A two-dimensional donor with Rashba coupling, in an in-plane Zeeman field

In effective atomic units, H = ½p² + ½(σ_xp_y − σ_yp_x) − 0.1σ_x − 1/r, with Pauli matrices σ. Enclose E, the lowest level with odd parity under x → −x combined with σ_x, in the 2D continuum.

Bounds are rounded outwards (lower ones down, upper ones up), and each ε up to which W ≥ 0 is proved is rounded down. Gaps and percentages come from the printed numbers.

Without the attraction, H₀ has the lowest band ½p² − √((½p_y − 0.1)² + (½p_x)²). At its minimum the spin lies along the field, and the energy is E₀ = −0.5²/2 − 0.1 = −0.225. Below, a label (m, spin) stands for its normalized projection on the mirror sector, so that m = 0 with ↑ has the spinor (|↑⟩ − |↓⟩)/√2.

Absorbing the coupling into a matrix gauge field costs at most (0.25 + 0.25)/2, so the diamagnetic inequality gives E ≥ −2 − 0.25 − 0.1 = −2.35. Giving 0.395p² to the attraction puts its lowest level in this sector, n = 1/2, at −2/0.79. Then the band of H₀ − 0.395p² starts at −0.5²/0.42 − 0.1 = −73/105. Together, E ≥ −3.227. From above, the trial function e^(−λr) with n, m, spin = 1/2, 0, ↑ has ⟨H⟩ = 0.5λ² − 2λ + 0.1, and λ = 2 gives E ≤ −1.9.

To prove E ≥ ε, show that H − ε has no negative eigenvalue. For a share t of the kinetic energy, write H − ε = [t(p² + λ²)/2 − 1/r] + W. The bracket is diagonal in the Sturmians, which are Coulomb functions with the common exponent λ and ⟨1/r⟩ = 1. Its entries are tλn − 1, with n = radial nodes + |m| + ½, so only the first few are negative. If W ≥ 0, then W ≥ WP(PWP)⁻¹PW for any projector P (Aronszajn), and with P on a few Sturmians that leaves a finite matrix. For one function φ, with w = ⟨s, Wφ⟩ on each Sturmian s, the determinant changes sign, so that one negative eigenvalue is lifted, if ⟨φ, Wφ⟩ + Σw²/(tλn − 1) < 0. Sturmians left out of a table have w = 0.

Take t = 0.77, λ = 2 and ε = −2.203. Then the band of H₀ − 0.385p² starts at −0.5²/0.46 − 0.1 = −74/115. That is at least ε + tλ²/2 = −0.663, so W ≥ 0. For the single Sturmian φ with n, m, spin = 1/2, 0, ↑,
  Wφ = [0.23/r + 0.203 + ½(σ_xp_y − σ_yp_x) − 0.1σ_x]φ.
The table has each operator's element between s and φ at λ = 1. By scaling, w is their sum with the weights 0.203/2 = 0.1015, 0.5 and −0.1/2 = −0.05, plus 0.23 for s = φ.
s (n, m, spin) | overlap | σ_xp_y − σ_yp_x | σ_x | w | tλn − 1 | w²/(tλn − 1)
1/2, 0, ↑ | 1/2 | 0 | −1/2 | 0.30575 | −0.23 | −0.40645
3/2, 0, ↑ | −1/2 | 0 | 1/2 | −0.075750 | 1.31 | 0.0043802
3/2, 1, ↓ | 0 | √2/2 | 0 | 0.35355 | 1.31 | 0.095418
The last column and ⟨φ, Wφ⟩ = 0.30575 add up to −9.0e-4 < 0. That lifts the bracket's only negative entry, so E ≥ −2.203.

A mixture φ = Σ c·s does better, at t = 0.76, λ = 2 and ε = −2.16. Then the band of H₀ − 0.38p² starts at −0.5²/0.48 − 0.1 = −149/240. That covers ε + tλ²/2 = −0.64. With ⟨X⟩ for ⟨s, Xφ⟩ at λ = 2,
  w = ⟨s, Wφ⟩ = 0.48·n·c + 0.16⟨1⟩ + 0.5⟨σ_xp_y − σ_yp_x⟩ − 0.1⟨σ_x⟩.
s (n, m, spin) | c | ⟨1⟩ | ⟨σ_xp_y − σ_yp_x⟩ | ⟨σ_x⟩ | w | tλn − 1 | w²/(tλn − 1)
1/2, 0, ↑ | 6 | 1.5000 | −0.70711 | −1.5000 | 1.4764 | −0.24 | −9.0823
3/2, 0, ↑ | 0 | −1.5000 | 0 | 1.5000 | −0.39000 | 1.28 | 0.11883
3/2, 1, ↑ | 0 | 0 | 0 | −0.75000 | 0.075000 | 1.28 | 0.00439
3/2, 1, ↓ | −1 | −0.75000 | 4.2426 | 0 | 1.2813 | 1.28 | 1.2826
5/2, 0, ↑ | 0 | 0 | 0.70711 | 0 | 0.35356 | 2.8 | 0.0446
5/2, 1, ↑ | 0 | 0 | 0 | 0.43301 | −0.043301 | 2.8 | 6.70e-4
5/2, 1, ↓ | 0 | 0.43301 | 0 | 0 | 0.069282 | 2.8 | 0.00171
Here Σ cw = 7.577 and the last column sums to −7.630. Their total is negative, so E ≥ −2.16.

Now P takes all Sturmians with n ≤ N. The upper bound is Rayleigh–Ritz's in the same shells, with its own λ, and both are checked in interval arithmetic.
N | functions | λ | t | lower | upper | gap/binding | seconds, given λ
1/2 | 1 | 2 | 0.77 | −2.201 | −1.90 | 0.16 | 0.009
3/2 | 4 | 2.1 | 0.72 | −2.1493 | −2.1446 | 0.0024 | 0.009
5/2 | 9 | 2.1 | 0.72 | −2.148069 | −2.147947 | 6.3e-5 | 0.009
9/2 | 25 | 2.1 | 0.72 | −2.148043202 | −2.148043162 | 2.1e-8 | 0.01
The binding energy obeys 1.923043162 ≤ E₀ − E ≤ 1.923043202, and relative gaps use its lower end. The earlier lower bounds fall short of the best upper one by 11% (diamagnetic inequality), 56% (shared kinetic energy), 2.9% (one-function projection) and 0.62% (mixture).

Perturbation theory from −2 adds 0.1 at first order, and −0.25 (|m| = 1) at second order. Its total, −2.15000, is below the best lower bound by 0.10% of the binding energy.

At N = 5/2 and λ = 2.1, a small t leaves more Sturmians with tλn < 1, and a large t makes W ≥ 0 fail sooner:
t | 1/(tλ) | W ≥ 0 is proved up to ε = | lower
0.07 | 6.80 | −0.389 | none found
0.2 | 2.38 | −0.698 | −2.1492
0.4 | 1.19 | −1.191 | −2.14824
0.72 | 0.661 | −2.135 | −2.148069
0.85 | 0.560 | −2.808 | −2.808

The best Ritz function's moments (uncertified), with the first trial's in brackets, are ⟨1/r⟩ ≈ 4.00 (4.00), ⟨r⟩ ≈ 0.499 (0.500), ⟨σ_xp_y − σ_yp_x⟩ ≈ −0.951 (0) and ⟨σ_x⟩ ≈ −0.912 (−1.00). The weights of abs(m) = 0, 1 and 2 are 0.9190, 0.0809 and 1.1e-5.

Other levels, bounded the same way:
sector | level | lower | upper | level − E ≥ | ≤
even mirror parity | 1 | −2.3329 | −2.3328 | −0.1849 | −0.1847

The sector's lowest level of H + gσ_x is concave in g, and its slope is the mean ⟨σ_x⟩. So the chords between lower bounds at ±g and E ≤ −2.148043162 enclose that mean.
g | lower at g | lower at −g | mean ≥ | ≤
0.03 | −2.175467754 | −2.120746885 | −0.9142 | −0.9098
0.003 | −2.150780049 | −2.145307636 | −0.91230 | −0.91184
0.0003 | −2.148316829 | −2.147769587 | −0.91223 | −0.91191